Two coupled potential curves

(a) A particle on the line with two internal states has H = −d²/dx² + [[V₁, C], [C, V₂]] (ħ²/2m = 1), with V₁ = x² + 4x, V₂ = x² + 1 and C = 3x. Enclose its lowest energy E₀.
(b) As in (a), with V₂ = x² + 2.

Bounds are rounded outwards (lower ones down, upper ones up). Gaps and percentages come from the rounded numbers as printed.

(a) Each channel obeys −d²/dx² ≥ W′ − W² with a W of its own. So with Uᵢ = Vᵢ + Wᵢ′ − Wᵢ², H ≥ E if U₁ > E and (U₁ − E)(U₂ − E) ≥ C² everywhere.

Take W₁ = W₂ = x/2 + 3/2, and E = −29/4. Then
  U₁ − E = 3x²/4 + 5x/2 + 11/2 = (3/4)(x + 5/3)² + 41/12
  U₂ − E = 3x²/4 − 3x/2 + 13/2
  (U₁ − E)(U₂ − E) − C² = 9x⁴/16 + 3x³/4 − 15x²/4 + 8x + 143/4 = (9/16)(x² + 2x/3 − 16/3)² + 2(x + 3)² + 7/4
so E₀ ≥ −29/4 = −7.25.

Take W₁ = 3x/4 + 2 and W₂ = x/2 + 5/4, and E = −7. Then
  U₁ − E = 7x²/16 + x + 15/4 = (7/16)(x + 8/7)² + 89/28
  U₂ − E = 3x²/4 − 5x/4 + 111/16
  (U₁ − E)(U₂ − E) − C² = 21x⁴/64 + 13x³/64 − 1127x²/256 + 9x/4 + 1665/64 = (21/64)(x² + 13x/42 − 8)² + (961/1284)(x + 321/124)² + 3249x²/47936
so E₀ ≥ −7.

Upper bound. Put exp(−a(x − bᵢ)²/2) in channel i, with overlap exp(−a(b₁ − b₂)²/4). For a = 1, b₁ = −11/4 and b₂ = −11/4, the channels' energies are 1/2 + 1/2 − 55/16 = −39/16 and 1/2 + 1/2 + 137/16 = 153/16, and their coupling is −33/4. So E₀ ≤ 57/16 − √(6² + 1089/16) = 57/16 − 3√185/4 < −6.6386.

So −7.0000 ≤ E₀ ≤ −6.6386, a gap of 36% of the height above the lower adiabatic curve's minimum (0.999). Numerically (uncertified) E₀ ≈ −6.64178. On the same scale the lower bounds −7.2500 and −7.0000 miss it by 61% and 36%, and the upper by 0.32%.

(b) Take W₁ = W₂ = x/2 + 3/2, and E = −7. Then
  U₁ − E = 3x²/4 + 5x/2 + 21/4 = (3/4)(x + 5/3)² + 19/6
  U₂ − E = 3x²/4 − 3x/2 + 29/4
  (U₁ − E)(U₂ − E) − C² = 9x⁴/16 + 3x³/4 − 27x²/8 + 41x/4 + 609/16 = (x + 8/3)²[(9/16)(x − 2)² + 11/8] + (x + 83/24)² + 187/576
so E₀ ≥ −7.

Take W₁ = 3x/4 + 9/4 and W₂ = x/2 + 1, and E = −41/6. Then
  U₁ − E = 7x²/16 + 5x/8 + 121/48 = (7/16)(x + 5/7)² + 193/84
  U₂ − E = 3x²/4 − x + 25/3
  (U₁ − E)(U₂ − E) − C² = 21x⁴/64 + x³/32 − 785x²/192 + 43x/16 + 3025/144 = (21/64)(x² + x/21 − 22/3)² + (81/112)(x + 490/243)² + 613/1458
so E₀ ≥ −41/6 > −6.8334.

For a = 1, b₁ = −11/4 and b₂ = −11/4, the channels' energies are 1/2 + 1/2 − 55/16 = −39/16 and 1/2 + 1/2 + 153/16 = 169/16, and their coupling is −33/4. So E₀ ≤ 65/16 − √((13/2)² + 1089/16) = 65/16 − √1765/4 < −6.4404.

So −6.8334 ≤ E₀ ≤ −6.4404, a gap of 39% of the height above the lower adiabatic curve's minimum (0.998). Numerically (uncertified) E₀ ≈ −6.44470. On the same scale the lower bounds −7.0000 and −6.8334 miss it by 56% and 39%, and the upper by 0.43%.